Hydrogen in a hard sphere with a field gradient and a magnetic field

In atomic units and without spin, H = ½(p + A)² − 1/r − 20(2z² − x² − y²), with A = 4(−y, x, 0), in the continuum ball r < 1, with ψ = 0 at its wall. Enclose E, the lowest level with L_z = −2 and odd parity in z. Levels are counted within that sector.

Bounds are rounded outwards (lower ones and floors down, upper ones up). Gaps come from the printed numbers.

Split off U = −20(2z² − x² − y²) + 8(x² + y²), which is at least −40 in the ball. The rest, including 4L_z, separates, and local energies bound its first levels:
level | orbital | at least | with U = −40
1 | 4f | 14.89 | −25.11
2 | 6h | 34.37 | −5.63
3 | 5f | 44.39 | 4.39
4 | 8k | 58.62 | 18.62
5 | 7h | 74.40 | 34.40
6 | 6f | 83.70 | 43.70

Try f = r³(1 − r)Y(3, −2), where Y(ℓ, m) are normalized spherical harmonics with Condon–Shortley signs.
  (2z² − x² − y²)Y(3, −2) = r²[(2√11/11)Y(5, −2)], and ⟨r²⟩ = 15/26.
  (x² + y²)Y(3, −2) = r²[(2/3)Y(3, −2) − (2√11/33)Y(5, −2)], and ⟨r²⟩ = 15/26.
With ⟨½p²⟩ = 55/2 and ⟨1/r⟩ = 11/8, E ≤ 27.5 − 1.375 − 8 + 40/13 ≤ 21.21, and the variance is 472.0. Temple's bound E ≥ ⟨H⟩ − variance/(ρ − ⟨H⟩) needs a floor ρ under level 2 but above ⟨H⟩, and −5.63 is too low.

To raise it, replace U by sU − 40(1 − s), so that every level rises with s. A floor ρ for one level then stays valid at larger s. There, each negative root of (H − ρ)v = μ(H − ρ)²v in a basis gives a floor ρ + 1/μ for one of the levels below (Lehmann). With 56 polynomials, and each s chosen beforehand from their Ritz values:
s | floor used | new floors, from level 1 | seconds, given the matrices
0.2 | 43.70 for level 6 | −16.70, 2.11, 12.82, 26.14, 42.20 | 0.004
0.6 | 42.20 for level 5 | −0.55, 17.22, 29.67, 40.96 | 0.003
0.85 | 40.96 for level 4 | 9.03, 26.47, 40.12 | 0.002
1 | 40.12 for level 3 | 14.57, 31.99 | 0.002
With ρ = 31.99 as the floor for level 2, the single function f gives about 21.202 − 472.0/10.79, so E ≥ −23. Four orthogonal functions, each normalized, do better:
function | row of H | row of H² | coefficient
r³(1 − r)Y(3, −2) | 21.20, 12.62, −8.23, 0 | 921.51, 2055.74, −588.28, −346.84 | 50
r³(1 − r)(r − 3/4)Y(3, −2) | 12.62, 60.21, −4.28, −6.49 | 2055.74, 7886.02, −750.89, −1416.94 | −13
r⁵(1 − r)Y(5, −2) | −8.23, −4.28, 42.15, 24.68 | −588.28, −750.89, 3682.12, 7743.11 | 10
r⁵(1 − r)(r − 13/16)Y(5, −2) | 0, −6.49, 24.68, 104.93 | −346.84, −1416.94, 7743.11, 26643.68 | −3
That mixture has ⟨H⟩ ≈ 42824.64/2778 ≈ 15.42, ⟨H²⟩ ≈ 707950.98/2778 ≈ 254.84 and variance 17.1, so 14.3 ≤ E ≤ 15.5.

Lehmann's lower bound is Temple's for the best mixture. Here it and Ritz's upper bound use polynomials in r, x, y and z that vanish at the wall, and Δ ≈ 17.4 is the distance to level 2.
degree | functions | Lehmann from 31.99 | Ritz | gap/Δ | seconds, given the matrices
4 | 1 | −23 | 22 | 2.6 | 0.002
5 | 2 | 13.7 | 17.5 | 0.22 | 0.002
6 | 4 | 14.2 | 15.8 | 0.092 | 0.002
7 | 6 | 14.54 | 14.87 | 0.019 | 0.002
8 | 9 | 14.56 | 14.69 | 0.0075 | 0.003
10 | 16 | 14.5753 | 14.5801 | 2.8e-4 | 0.003
12 | 25 | 14.57555 | 14.57575 | 1.1e-5 | 0.003
14 | 36 | 14.575655 | 14.575666 | 6.3e-7 | 0.003
The first floor, −5.63, is below E itself.

The best function has ⟨2z² − x² − y²⟩ ≈ 0.276 (f has 0) and ⟨x² + y²⟩ ≈ 0.244 (f has 0.385), and its largest weights are 0.8450 on Y(3, −2), 0.1473 on Y(5, −2), 0.0075 on Y(7, −2), 1.6e-4 on Y(9, −2) and 1.9e-6 on Y(11, −2) (uncertified).

Scaling the applied fields:
factor | steps in s | level 2's floor before | after | lower | upper
0.1 | 1 | 37.57 | 41.24 | 22.1013 | 22.1014
0.3 | 1 | 27.97 | 37.39 | 20.5288 | 20.5289
0.7 | 2 | 8.77 | 34.87 | 17.2844 | 17.2845
1 | 4 | −5.63 | 31.99 | 14.5756 | 14.5757
1.3 | 4 | −20.03 | 29.34 | 11.4809 | 11.4810